The magnetization curve of the spin-(½, ½, 3/2) Heisenberg double comb

Each cell n ∈ ℤ has spins aₙ, bₙ and cₙ of lengths ½, ½ and 3/2 (ħ = 1), and

H = H₀ − h Sᶻ_total, with H₀ = Σₙ [bₙ·bₙ₊₁ + aₙ·bₙ + bₙ·cₙ].

Bound M, the ground state's Sᶻ per cell, for h ≥ 0.

Bounds on energies, M and h are rounded outwards (lower ones down, upper ones up). Widths come from the printed bounds.

Let e(h) be the ground-state energy per cell. At h = 1.2, the translates of

K = b₁·b₂ + a₂·b₂ + 0.35 b₁·c₁ + 0.65 b₂·c₂ − 1.2 aᶻ₂ − 0.2 bᶻ₁ − bᶻ₂ − 0.5 cᶻ₁ − 0.7 cᶻ₂

add up to H. The lowest sectors of K begin at −2.359 for total Sᶻ = ½ (26 states), −2.862 for 3/2 (20), −3.3471 for 5/2 (12) and −3.343 for 7/2 (5). So e(1.2) ≥ −3.348.

Below, L ≤ e comes in the same way from clusters of up to eight spins, with the best added operator that cancels between translates. These are separate certificates, which are not printed, and L(1.2) = −3.2881 improves on the bound from K. A matrix-product state with ⟨H₀⟩ ≤ ε and magnetization m (both rounded safely) gives e ≤ U = ε − hm, rounded up. Reversing all spins shows that M ≥ 0 for h > 0. A ground state at h is a trial state at h′, so (h′ − h)M ≤ U(h) − L(h′), and the best h′ on each side gives the last column. A cluster certificate proves M = 2.5 for h > 4.266.

h | ε | m | U | L | proved M
0 | −1.6681 | 0 | −1.6681 | −1.698 | within ±1.06
0.4 | −1.4791 | 1.5 | −2.0791 | −2.089 | 0.95 to 1.52
0.8 | −1.4791 | 1.5 | −2.6791 | −2.6885 | 1.475 to 1.523
1.2 | −1.4791 | 1.5 | −3.2791 | −3.2881 | 1.48 to 1.72
1.6 | −1.1337 | 1.7406 | −3.9186 | −3.965 | 1.57 to 1.94
2 | −0.8839 | 1.881 | −4.6459 | −4.701 | 1.70 to 2.04
2.4 | −0.6964 | 1.9667 | −5.4164 | −5.47 | 1.81 to 2.13
2.8 | −0.5255 | 2.0325 | −6.2165 | −6.274 | 1.89 to 2.19
3.2 | −0.3252 | 2.0992 | −7.0426 | −7.113 | 1.96 to 2.25
3.6 | −0.0599 | 2.1771 | −7.8974 | −7.976 | 2.02 to 2.32
4 | 0.3597 | 2.287 | −8.7883 | −8.841 | 2.09 to 2.41
4.4 | 1.25 | 2.5 | −9.75 | −9.75 | 2.5

The trial energy −1.4791 − 1.5h exceeds L(0.4) by at most 0.0099 and L(1.2) by at most 0.009, so 1.5 − 0.0099/(h − 0.4) ≤ M ≤ 1.5 + 0.009/(1.2 − h) in between. For 0.6 ≤ h ≤ 1, this keeps M within 1.450 to 1.545, where 3/2 is 3/5 of saturation. The trial state at h = 0.4 has, averaged over n, ⟨aᶻₙ⟩ = 0.426, ⟨bᶻₙ⟩ = −0.204, ⟨cᶻₙ⟩ = 1.278, ⟨bₙ·bₙ₊₁⟩ = −0.064, ⟨aₙ·bₙ⟩ = −0.354 and ⟨bₙ·cₙ⟩ = −1.062.

At h = 0.8, the rows 0.4 and 1.2 give (−2.089 + 2.6791)/0.4 ≤ M ≤ (−2.6791 + 3.2881)/0.4. That interval depends on the cluster (a run of sites in the order a₁, b₁, c₁, a₂, …) as follows. The row b₁…c₂ beats the −3.348 of K on the same cluster, because K has only simple weights and no other added operator.

best of up to three clusters of each length, by the sum of both L | L(0.4) | L(1.2) | M(0.8) | width, as a part of saturation | time
b₁…b₂ | −2.473 | −3.429 | 0.51 to 1.88 | 55% | 0.07 s
b₁…c₂ | −2.157 | −3.346 | 1.30 to 1.67 | 15% | 0.2 s
a₁…c₂ | −2.137 | −3.337 | 1.35 to 1.65 | 12% | 0.2 s
b₁…b₃ | −2.098 | −3.301 | 1.45 to 1.56 | 4.4% | 1 s
first table (up to 8 spins) | −2.089 | −3.2881 | 1.475 to 1.523 | 1.9% | 5 s

The rounded table can't prove an exactly flat plateau, but it limits how wide one can be. A state of magnetization M has ⟨H₀⟩ ≥ L + hM for every row of the first table. To be a ground state it must lie at or below every trial energy, which is possible only between the fields listed here for chosen values of M.

M | ⟨H₀⟩ ≥ | lowest h | highest h
1/2 | −1.698 | 0 | (−1.4791 + 1.698)/(1.5 − 0.5) ≤ 0.22
3/2 | −1.4881 | (−1.4881 + 1.6681)/1.5 ≥ 0.12 | (−1.1337 + 1.4881)/(1.7406 − 1.5) ≤ 1.48